Rydberg blockade on a king's graph with vacancies (29 atoms), at detuning Δ = 0

29 atoms sit on a square grid of spacing 1 (dots are empty):
  1  .  .  2  3  4
  5  6  7  8  .  9
 10 11 12 13 14  .
 15 16 17 18  .  .
  . 19 20 21 22 23
 24 25 26 27 28 29
A radius of 1.6 blockades 74 pairs. No such pair may be doubly excited. In units of half the Rabi frequency, H = −Σ σˣᵢ − Δk on the allowed configurations, where k counts excited atoms and Δ = 0. Bound the lowest energy E₀.

Bounds, including those on Hψ/ψ, ⟨k⟩ and the cliques' levels, are rounded outwards (lower ones down, upper ones up). Widths come from the printed bounds.

Keeping the blockade only inside the cliques {1,5,6}, {2,7,8}, {3,4,9}, {10,11,15,16}, {12,13,17,18}, {14}, {19,24,25}, {20,21,26,27}, {22,23,28,29} enlarges the space, which can only lower the energy. Each clique is then a superatom whose drive grows as √size, with lowest level −√4 = −2, −√3 > −1.733 and −√1 = −1, so E₀ ≥ −4×2 − 4×1.733 − 1 = −15.932.

Off-diagonal elements are ≤ 0, so E₀ ≥ min Hψ/ψ for any ψ > 0 (Barta). The N(k) configurations with k excitations leave at most F(k) atoms free to be excited. Take ψ = 0.58ᵏ. Then Hψ/ψ (last column) is lowest for an excited set that leaves the most free:
k | N | such a set | its free atoms | F | −k/0.58 − 0.58F ≥
0 | 1 | {} | {1…29} | 29 | −16.82
1 | 29 | {1} | {2,3,4,7…29} | 26 | −16.81
2 | 332 | {1,4} | {2,7,8,10…29} | 23 | −16.79
3 | 1955 | {1,2,4} | {10…29} | 20 | −16.78
4 | 6452 | {1,2,4,14} | {10,11,12,15,16,17,19…29} | 17 | −16.76
5 | 12,197 | {1,2,4,14,24} | {10,11,12,15,16,17,20,21,22,23,26,27,28,29} | 14 | −16.75
6 | 12,994 | {1,2,4,10,12,14} | {19…29} | 11 | −16.73
7 | 7355 | {1,2,4,10,12,14,24} | {20,21,22,23,26,27,28,29} | 8 | −16.71
8 | 1889 | {1,2,4,10,12,14,20,24} | {22,23,28,29} | 4 | −16.12
9 | 132 | {1,2,4,10,12,14,19,21,23} | {} | 0 | −15.52
So this ψ gives E₀ ≥ −16.82. From above, ψ = 0.5ᵏ weights the rows by N×0.25ᵏ ≈ 1, 7.25, 20.8, 30.5, 25.2, 11.9, 3.17, 0.449, 0.0288, 0.000504. The unrounded weights give ⟨k⟩ ≥ 3.221, so E₀ ≤ −(2/0.5)⟨k⟩ ≤ −12.88.

Now let ψ be any function of k. Barta gives E₀ ≥ −16.72 if every ratio r(k) = ψ(k+1)/ψ(k) has F(k)r(k) ≤ 16.72 − k/r(k−1). Rounding each down:
  r(0) = 16.72/29 → 0.576551
  r(1) = (16.72 − 1/0.576551)/26 → 0.576367
  r(2) = (16.72 − 2/0.576367)/23 → 0.576086
  r(3) = (16.72 − 3/0.576086)/20 → 0.575622
  r(4) = (16.72 − 4/0.575622)/17 → 0.574764
  r(5) = (16.72 − 5/0.574764)/14 → 0.572912
  r(6) = (16.72 − 6/0.572912)/11 → 0.567926
  r(7) = (16.72 − 7/0.567926)/8 → 0.549306
  r(8) = (16.72 − 8/0.549306)/4 → 0.539042
and finally 16.72 − 9/0.539042 ≈ 0.024 ≥ 0. This is a tridiagonal eigenproblem with squared off-diagonals (k+1)F(k) = 29, 52, 69, 80, 85, 84, 77, 64, 36. Rayleigh's upper bound replaces F(k) by its mean (k+1)N(k+1)/N(k), giving 29, 2²×332/29 ≈ 45.8, 3²×1955/332 ≈ 53.0, 4²×6452/1955 ≈ 52.8, 5²×12197/6452 ≈ 47.3, 6²×12994/12197 ≈ 38.4, 7²×7355/12994 ≈ 27.7, 8²×1889/7355 ≈ 16.4, 9²×132/1889 ≈ 5.66.

Barta's and Rayleigh's bounds, each optimized separately, with parameters counted after symmetry and widths relative to the 13.3086 that driving provably gains:
  ψ(k), from the two tridiagonal eigenvalues (9 parameters): [−16.7200, −12.9110], 29%
  a factor per excited atom (28 parameters, 0.7 s): [−15.6247, −13.2532], 18%
  × a function of k (36 parameters, 1 s): [−14.9228, −13.2603], 12%
  × a factor per free atom (60 parameters, 5 s): [−13.6260, −13.3049], 2.4%
  eigenvector (all 43,336 configurations, 0.3 s): [−13.3087, −13.3086]

Elsewhere ψ(k) gives [−6.25, −5.65] at Δ = −4, [−28.54, −22.35] at Δ = 2 and [−181.79, −180.28] at Δ = 20. For large Δ the ends approach −9Δ − 36/Δ and −9Δ − 5.66/Δ.